Quantum free energy of scalar vibrations on a three-dimensional net with coordination 2 and 5 at T = 1/10

The infinite net has sites A, B and C in each cell (r₁,r₂,r₃). The bonds are A–C, A–C(0,−1,0), B–B(0,0,1), B–C, B–C(−1,0,0), B–C(0,−1,0) and their translates, where a bare letter means cell 0. Each site has one displacement u, with mass 1 on A, C and 2 on B. Bonds have energy ½κ(u − u′)², with κ = 1 on every bond. With ħ and Boltzmann's constant 1, bound W, the excess of the quantum over the classical free energy per mode.

Bounds are rounded outwards (lower ones down, upper ones up), and the gaps between them come from the printed numbers.

W is the mean of g = T ln(sinh y/y), y = 5√x, over the eigenvalues x = ω² of D, the matrix of force constants with each row divided by the mass of its site. As a sum of T ln(1 + x/ν²) over Matsubara frequencies ν, g(x) has derivatives of alternating sign. The absolute entries of D map the site weights (1, 1, 2) to (6, 13/2, 15), at most 15/2 times as much, so x ≤ 15/2.

Site A has two springs to mass 1, so Dᵢᵢ = 2 and (D²)ᵢᵢ = 2² + 2×1 = 6.
Site B has two springs to mass 2 and three springs to mass 1, so Dᵢᵢ = 5/2 and (D²)ᵢᵢ = (5/2)² + 2×1/4 + 3×1/2 = 33/4.
Site C has three springs to mass 2 and two springs to mass 1, so Dᵢᵢ = 5 and (D²)ᵢᵢ = 5² + 3×1/2 + 2×1 = 57/2.

For k = 0, 1, …, the moments mₖ = ⟨xᵏ⟩ begin 1, 19/6, 57/4, 1825/24, 20995/48, 250009/96, 1010639/64, 12398285/128. The means of (15/2 − x)xᵏ begin 13/3, 19/2, 185/6, 1595/12, 16229/24, 119703/32.

A Gauss, Radau or Lobatto rule replaces the spectrum by a few weighted nodes with the same moments up to order K, fixing none, one or both ends of x's range as nodes. The others are the roots of a polynomial that is orthogonal under the weight which vanishes at those ends. The rule integrates a Hermite interpolant of g, whose remainder has one sign, so rules with a node at 0 give lower bounds and the others upper bounds.
K = 1: Lobatto gives (26/45) g(0) + (19/45) g(15/2), so W ≥ 0.438.
   Gauss gives g(19/6), so W ≤ 0.602.
K = 2: Radau gives (8/27) g(0) + (19/27) g(9/2), so W ≥ 0.531.
   Radau gives (169/207) g(57/26) + (38/207) g(15/2) ≈ 0.384 + 0.191, so W ≤ 0.575.
K = 3: Lobatto gives 0.1875 g(0) + 0.6880 g(185/57) + 0.1245 g(15/2) ≈ 0 + 0.421 + 0.129, so W ≥ 0.550.
   Gauss, from the roots of 304x² − 2226x + 2717, gives 0.61699 g(1.5477) + 0.3830 g(5.775) ≈ 0.2282 + 0.3384, so W ≤ 0.567.
K = 4: Radau, from the roots of 5434x² − 43415x + 64880, gives 0.07450 g(0) + 0.5951 g(1.990) + 0.33044 g(5.9994) ≈ 0 + 0.2622 + 0.2990, so W ≥ 0.5612.
   Radau, from the roots of 3122x² − 20380x + 22465, gives 0.56030 g(1.4045) + 0.3863 g(5.123) + 0.05344 g(15/2) ≈ 0.1935 + 0.3167 + 0.0555, so W ≤ 0.5657.
K = 5: Lobatto, from the roots of 44930x² − 334903x + 458340, gives 0.05524 g(0) + 0.57761 g(1.8063) + 0.34025 g(5.6476) + 0.02690 g(15/2) ≈ 0 + 0.2381 + 0.2965 + 0.0279, so W ≥ 0.5625.
   Gauss, from the roots of 29002x³ − 295887x² + 816188x − 573566, gives 0.38045 g(1.082) + 0.33189 g(2.972) + 0.28766 g(6.148) ≈ 0.1088 + 0.1916 + 0.2643, so W ≤ 0.5647.
K = 6: Radau, from the roots of 9177056x³ − 107888954x² + 372210719x − 351774608, gives 0.03606 g(0) + 0.51001 g(1.5488) + 0.2006376 g(3.963872) + 0.25329 g(6.2437) ≈ 0 + 0.18877 + 0.13971 + 0.23493, so W ≥ 0.56341.
   Radau, from the roots of 9115352x³ − 84803618x² + 203039828x − 121311311, gives 0.28144 g(0.90863) + 0.395865 g(2.47366) + 0.30939 g(5.9211) + 0.0133029 g(15/2) ≈ 0.070680 + 0.202228 + 0.277672 + 0.013812, so W ≤ 0.56440.

Gaps are relative to the last row's midpoint, W ≈ 0.564, and some odd K are skipped.
K | W ≥ | W ≤ | gap/W
6 | 0.56341 | 0.56440 | 0.18%
7 | 0.56375 | 0.56426 | 0.090%
8 | 0.56399 | 0.56421 | 0.039%
10 | 0.564091 | 0.564151 | 0.011%
12 | 0.564118 | 0.564137 | 0.0034%
14 | 0.5641258 | 0.5641311 | 0.00094%
16 | 0.5641279 | 0.5641298 | 0.00034%
These rules and 16 exact moments took 0.2 s. The Wigner–Kirkwood series begins with about 1.319 − 4.948 + 41.91 − 452.0 ≈ −413.7, with growing terms. Over a range of T, K = 8 gives:
T | W ≥ | W ≤
2/5 | 0.277520 | 0.277521
1/5 | 0.426779 | 0.426791
1/10 | 0.56399 | 0.56421
1/20 | 0.66654 | 0.66728
1/40 | 0.7348 | 0.7362

The derivatives of √x and ln x alternate too, so the K = 16 rules put the zero-point energy per mode at 0.83910 ≤ ⟨ω⟩/2 ≤ 0.83932. For the classical free energy T⟨ln(ω/T)⟩ they give only the upper bound 0.2752, since the lower rule has a node at ω = 0.